Enclosing the natural occupation numbers of BeS⁻

BeS⁻ has a bond of 1.82 Å, with z pointing from Be to S. Ĥ is the Coulomb Hamiltonian of 9 electrons (12 more are frozen) in 8 orbitals: 5σ² 6σ² 2π⁴ 7σ¹ of Hartree–Fock (ROHF) in aug-cc-pVDZ, and the 3 virtual combinations closest to the ANO-RCC-MB space. Its rounded integrals define a finite-basis problem, not the continuum one. Energies are in mEh, with totals counted from E(ROHF) = −412.215 Eh. The spin-averaged Fock levels are 5σ −645 (78% on S), 6σ −208 (87% on S), 2π −126 (85% on S), 7σ 63 (98% on Be), 3π 359 (85% on Be) and 8σ 636 (66% on Be). Percentages are uncertified weights of orbitals on atoms and, below, of vectors in excitations i → a of the ROHF determinant (only the largest are listed).

ψ is the lowest of 616 ²A₁ states (in C₂v), and n₁ ≥ … ≥ n₈ are the eigenvalues of its spin-summed one-electron density matrix. Given sharp floors L under its energy and β under the next level, bound them from the energies E and occupations of trial states φ: configuration interaction truncated by excitation rank. Bounds are rounded outwards. Widths are taken from the printed bounds; other table entries, intermediate steps and diagnostics use unrounded values.

As an exception, sums of occupations come from their rounded bounds. The margin (±) from Weyl's inequality is rounded up.

The second ²A₁ level (69% 6σ → 7σ), rounded down, is β = 138. A verified Cholesky factorization of Ĥ − β plus a rank-one term proves that only ψ lies below it (this step needs the whole matrix, and is not timed below). A converged Temple bound gives L ≈ −35.7351. By Eckart, the angle between φ and ψ has sin²θ ≤ (E − L)/(β − L). Half of any orbital's occupation is a probability, sin²α, and no measurement separates two states by more than their angle, so α moves by at most θ. By min–max this holds for each n_k.

CISDT lies 0.50243 above L, so θ ≤ arcsin √(0.50243/173.735) ≈ 0.05381. Its n₆ = 0.0346 has α = 0.1319, so ψ's lies between 2 sin²(0.1319 − θ) and 2 sin²(0.1319 + θ), in [0.012, 0.069]. Its n₄ = 1.9689 has α = 1.4458, so ψ's lies between 2 sin²(1.4458 − θ) and 2 sin²(1.4458 + θ), in [1.936, 1.990]. Weyl's inequality with the trace distance gives only n₆ = 0.0346 ± 0.108, which does not even prove it positive. The last column divides by the uncertified true n₆ = 0.0356.
φ | dimension | ms to find φ | E − L | θ ≤ | true θ (uncertified) | n₄ of φ | of ψ | n₆ of φ | of ψ | width/n₆
ROHF | 1 | <0.1 | 35.7 | 0.471 | 0.24 | 2 | [1.588, 2] | 0 | [0, 0.412] | 12
CIS | 12 | 0.2 | 34.4 | 0.462 | 0.22 | 1.9979 | [1.550, 2] | 0.0021 | [0, 0.450] | 13
CISD | 79 | 0.4 | 2.28 | 0.115 | 0.042 | 1.9743 | [1.897, 2] | 0.0290 | [0, 0.109] | 3.1
CISDT | 258 | 2 | 0.502 | 0.0539 | 0.018 | 1.9689 | [1.936, 1.990] | 0.0346 | [0.012, 0.069] | 1.6
CISDTQ | 478 | 8 | 0.0862 | 0.0223 | 0.0063 | 1.9683 | [1.956, 1.979] | 0.0353 | [0.024, 0.048] | 0.67
CISDTQ5 | 588 | 13 | 0.000922 | 0.00231 | 0.00056 | 1.9680 | [1.9668, 1.9692] | 0.0356 | [0.0343, 0.0369] | 0.073

With CISDTQ5's θ ≤ 0.00231:
occupation | φ's natural orbital | in φ | α | in ψ
n₁ | 84% 5σ | 1.9982 | 1.5408 | [1.99790, 1.99847]
n₂ | 84% 6σ | 1.9768 | 1.4629 | [1.9758, 1.9778]
n₃, n₄ | 100% 2π | 1.9680 | 1.4440 | [1.9668, 1.9692]
n₅ | 100% 7σ | 0.9997 | 0.7853 | [0.9951, 1.0044]
n₆, n₇ | 100% 3π | 0.0356 | 0.1338 | [0.0343, 0.0369]
n₈ | 100% 8σ | 0.0180 | 0.0950 | [0.0171, 0.0189]

The weak occupations, from n₆ on, add up to [0.0857, 0.0927], while 9 less the others gives [0.080, 0.098]. Between 0.02 and 1.98, a common rule for choosing active orbitals, lie n₂ to n₇, and provably no others. Lowering L by 0.1 would widen n₆ to [0.023, 0.050], by 1 to [0.006, 0.087] and by 10 to [0, 0.261].

Varying Be–S, with new orbitals, CISDTQ5 gives:
Be–S | E − L | β − L | θ ≤ | n₄ of φ | of ψ | n₆ of φ | of ψ
1.60 Å | 0.000198 | 197 | 0.00101 | 1.9707 (2π) | [1.97021, 1.97119] | 0.0316 (3π) | [0.0310, 0.0321]
1.82 Å | 0.000922 | 174 | 0.00231 | 1.9680 (2π) | [1.9668, 1.9692] | 0.0356 (3π) | [0.0343, 0.0369]
2.10 Å | 0.00270 | 134 | 0.00450 | 1.9563 (6σ) | [1.9536, 1.9590] | 0.0416 (3π) | [0.0390, 0.0442]
2.50 Å | 0.00190 | 80 | 0.00488 | 1.8955 (6σ) | [1.8911, 1.8999] | 0.0584 (8σ) | [0.0551, 0.0617]

So n₆ rises at each step from 1.60 Å to 2.50 Å.